Ranking five arrangements of BHe₂⁷⁺ at R = 1.5 bohr

Two electrons (three for doublets and quartets) move in the continuum around fixed charges Z = 5, 2 and 2. In atomic units Ĥ is the sum of h = −∇²/2 − ΣZ/r for each electron and the Coulomb energies among the electrons and among the centres. With R = 1.5, the shapes are:
(a) He(1), B and He(2) lie on a line in that order, with spacing R (D∞h)
(b) B, He(1) and He(2) lie on a line in that order, with spacing R (C∞v)
(c) He(1) and He(2) are each a distance R from B, at an angle of 90° (C2v, in the yz plane)
(d) He(1) and He(2) are each a distance R from B, at an angle of 120° (C2v, in the yz plane)
(e) B, He(1) and He(2) form an equilateral triangle of side R (C2v, in the yz plane)
How are their lowest singlets, triplets, doublets and quartets ordered?

Bounds are rounded outwards (lower ones down, upper ones up). Widths come from the printed bounds.

Each shape's own Coulomb energy, and certified bounds on its lowest one-electron levels, are:

shape | centres' energy | lower bounds on the levels of h
(a) | 2·10/1.5 + 4/3 ≈ 14.667 | 1σg −15.181, 1σu −6.552, 2σg −6.274
(b) | 4/1.5 + 10/1.5 + 10/3 ≈ 12.667 | 1σ −14.541, 2σ −6.755, 3σ −5.187
(c) | 2·10/1.5 + 4/2.121 ≈ 15.219 | 1a₁ −15.181, 2a₁ −6.891, 1b₂ −6.489
(d) | 2·10/1.5 + 4/2.598 ≈ 14.873 | 1a₁ −15.179, 2a₁ −6.567, 1b₂ −6.524
(e) | 4/1.5 + 2·10/1.5 = 16 | 1a₁ −15.185, 2a₁ −7.399, 1b₂ −6.393

The electrons' repulsion is positive, so filling those levels gives a lower bound, called bare. Bazley's bound restores part of the repulsion, by the Cauchy–Schwarz inequality 1/r₁₂ ≥ (Q r₁₂ Q)⁻¹ on a set Q of orbital pairs. Correlated Gaussians give the upper bound. If that lies below Bazley's bound ρ on the next level of the same symmetry (or a later one, if several are treated together), their residual, weighted by the inverse kinetic energy, gives a third lower bound (Temple and Lehmann). The lowest singlet has no node and so is totally symmetric, while for other spins the lower bounds are taken over every symmetry and Gaussians are tried in the likeliest. The leading configurations' weights are uncertified. Energies below include the centres' own, unrounded. Each enclosure's width is divided by the difference between the table's highest and lowest upper bounds, and braces group overlapping enclosures.

singlet | lowest found | bare | Bazley | best enclosure | width
(a) | ¹Σg⁺ (1σg)² 98% | −15.696 | −12.968 | [−12.70039751, −12.70039100] | 0.00033%
(b) | ¹Σ⁺ (1σ)² 98% | −16.416 | −13.734 | [−13.3783255, −13.3783099] | 0.00078%
(c) | ¹A₁ (1a₁)² 98% | −15.144 | −12.466 | [−12.1624609, −12.1624444] | 0.00083%
(d) | ¹A₁ (1a₁)² 98% | −15.486 | −12.760 | [−12.5008483, −12.5008340] | 0.00072%
(e) | ¹A₁ (1a₁)² 98% | −14.370 | −11.681 | [−11.3905711, −11.3905494] | 0.0011%

So (b) < (a) < (d) < (c) < (e), with (b) the lowest of these by at least 0.67791239. Of 10 comparisons with the upper bounds, the bare bounds settle 0, Bazley's 9 and the best 10. Without the centres' energy the order is (e) < (c) < (d) < (a) < (b).

triplet | lowest found | bare | Bazley | best enclosure | width
(a) | ³Σu⁺ 1σg 1σu 97% | −7.067 | −6.155 | [−6.134562, −6.134270] | 0.014%
(b) | ³Σ⁺ 1σ 2σ 98% | −8.630 | −7.884 | [−7.839059, −7.838720] | 0.016%
(c) | ³A₁ 1a₁ 2a₁ 98% | −6.854 | −5.982 | [−5.956240, −5.956023] | 0.010%
(d) | ³A₁ 1a₁ 2a₁ 98% | −6.874 | −6.007 | [−5.990269, −5.989940] | 0.016%
(e) | ³A₁ 1a₁ 2a₁ 98% | −6.584 | −5.737 | [−5.717573, −5.717445] | 0.0060%

So (b) < (a) < (d) < (c) < (e), with (b) the lowest of these by at least 1.704158. Of 10 comparisons with the upper bounds, the bare bounds settle 4, Bazley's 10 and the best 10. Without the centres' energy the order is (e) < (c) < (d) < (a) < (b).

doublet | lowest found | bare | Bazley | best enclosure | width
(a) | ²Σu⁺ | −22.248 | −17.774 | [−17.640, −17.49610] | 9.1%
(b) | ²Σ⁺ | −23.171 | −19.051 | [−18.7011, −18.6814] | 1.3%
(e) | ²A₁ | −21.769 | −17.416 | [−17.1287, −17.1057] | 1.5%

No doublet was sought for (c) or (d). For the others (b) < (a) < (e), with (b) the lowest of these by at least 1.0414. Of 3 comparisons with the upper bounds, the bare bounds settle 0, Bazley's 3 and the best 3. Without the centres' energy the order is (e) < (a) < (b).

quartet | lowest found | bare | Bazley | best enclosure | width
(a) | ⁴Σu⁺ | −13.341 | −11.177 | [−11.15550, −11.15031] | 0.41%
(b) | ⁴Σ⁺ | −13.817 | −11.957 | [−11.9343, −11.8583] | 6.0%
(e) | ⁴B₂ | −12.977 | −10.626 | [−10.626, −10.5834] | 3.3%

No quartet was sought for (c) or (d). For the others (b) < (a) < (e), with (b) the lowest of these by at least 0.70280. Of 3 comparisons with the upper bounds, the bare bounds settle 0, Bazley's 3 and the best 3. Without the centres' energy the order is (e) < (a) < (b).